The monomer–dimer gas on the simple cubic lattice with two types of bond

The infinite simple cubic lattice has sites A and B in each cell (r₁,r₂,r₃). With a bare letter meaning cell 0, the bonds of type 1 are the translates of A–A(0,0,1), A–B, A–B(−1,0,0) and B–B(0,1,0); those of type 2 are the translates of A–A(0,1,0) and B–B(0,0,1). Dimers cover bonds, no two sharing a site, with activity 3z on type 1 and z on type 2, where z = 2. Bound the pressure p = lim (ln Z)/N per site.

Bounds are rounded outwards (lower ones down, upper ones up), and the gaps between them come from the printed numbers.

By Heilmann–Lieb the matching polynomial's roots are real, with squares x ≤ 4×13 = 52, as a path continues along bonds of total weight at most 13. So p is the mean of g(x) = ½ ln(1 + 2x), whose derivatives alternate in sign. By Godsil, ⟨xᵏ⟩ counts closed walks of length 2k on the tree of self-avoiding paths, each outward step weighted by its activity over z.

From any site, the paths of 1, 2, … steps weigh 14, 158, 1790, 19766, 219110, and the closed walks of 2, 4, … steps 14, 14² + 4×3×11 + 2×13 = 354, 14³ + 2×14×158 + 4×3×11² + 2×13² + 1790 = 10748, then 357562 and 12569604.
With six rings of 4 bonds per cell, of total weight 126, the mean first departs from that on the tree of all non-reversing paths at k = 4: 358066 − 8×126/2 = 357562.

For k = 0, 1, …, the moments mₖ = ⟨xᵏ⟩ begin 1, 14, 354, 10748, 357562, 12569604, 458489724, 17172337560. The means of (52 − x)xᵏ begin 38, 374, 7660, 201334, 6023620, 195129684.

A Gauss, Radau or Lobatto rule replaces the spectrum by a few weighted nodes with the same moments up to order K, fixing none, one or both ends of x's range as nodes. The others are the roots of a polynomial that is orthogonal under the weight which vanishes at those ends. The rule integrates a Hermite interpolant of g, whose remainder has one sign, so rules with a node at 0 give lower bounds and the others upper bounds.
K = 1: Lobatto gives (19/26) g(0) + (7/26) g(52), so p ≥ 0.626.
   Gauss gives g(14), so p ≤ 1.684.
K = 2: Radau gives (79/177) g(0) + (98/177) g(177/7), so p ≥ 1.091.
   Radau gives (722/801) g(187/19) + (79/801) g(52) ≈ 1.365 + 0.230, so p ≤ 1.595.
K = 3: Lobatto gives 0.3796 g(0) + 0.57936 g(3830/187) + 0.04104 g(52) ≈ 0 + 1.082 + 0.095, so p ≥ 1.177.
   Gauss, from the roots of 79x² − 2896x + 12578, gives 0.6628 g(5.035) + 0.3372 g(31.62) ≈ 0.797 + 0.702, so p ≤ 1.499.
K = 4: Radau, from the roots of 6289x² − 300269x + 2764361, gives 0.2847 g(0) + 0.4924 g(12.46) + 0.2229 g(35.29) ≈ 0 + 0.801 + 0.476, so p ≥ 1.277.
   Radau, from the roots of 37801x² − 1196463x + 4155829, gives 0.5953 g(3.972) + 0.3869 g(27.68) + 0.01782 g(52) ≈ 0.6521 + 0.7799 + 0.0415, so p ≤ 1.474.
K = 5: Lobatto, from the roots of x² − 42.748x + 337.21, gives 0.2558 g(0) + 0.4663 g(10.44) + 0.2700 g(32.31) + 0.007899 g(52) ≈ 0 + 0.719 + 0.565 + 0.018, so p ≥ 1.302.
   Gauss, from the roots of 786901x³ − 46343754x² + 667491741x − 1396807406, gives 0.4748 g(2.512) + 0.3690 g(18.80) + 0.15617 g(37.578) ≈ 0.4263 + 0.6740 + 0.3383, so p ≤ 1.439.

Gaps are relative to the last row's midpoint, p ≈ 1.39, and K = 9 is skipped.
K | p ≥ | p ≤ | gap/p
6 | 1.336 | 1.429 | 6.7%
7 | 1.346 | 1.413 | 4.8%
8 | 1.361 | 1.408 | 3.4%
10 | 1.372 | 1.398 | 1.9%
These rules and 10 exact moments took 0.6 s. The Mayer series begins 14 − 354 + 42992/3 − 715124 ≈ −701133, with growing terms. At K = 8, knowing only x ≤ 104 gives p ≤ 1.411, and having no ceiling p ≤ 1.413, which multiply the gap by 1.1 and 1.1.

The covered share of the sites is ρ = ⟨zx/(1 + zx)⟩. Its derivatives in x alternate too, and the rules without the top node are Padé approximants. These are the first few.
ρ ≤ 14z/(1 + 14z) ≤ 0.9656
ρ ≥ 98z/(7 + 177z) ≥ 0.5429
ρ ≤ (1106z + 12578z²)/(79 + 2896z + 12578z²) ≤ 0.9349
ρ ≥ (88046z + 1977460z²)/(6289 + 300269z + 2764361z²) ≥ 0.6932
K = 10 gives 0.812 ≤ ρ ≤ 0.873. The Bethe approximation, which ignores rings, gives p ≈ 1.3829, and that is not excluded by the bounds.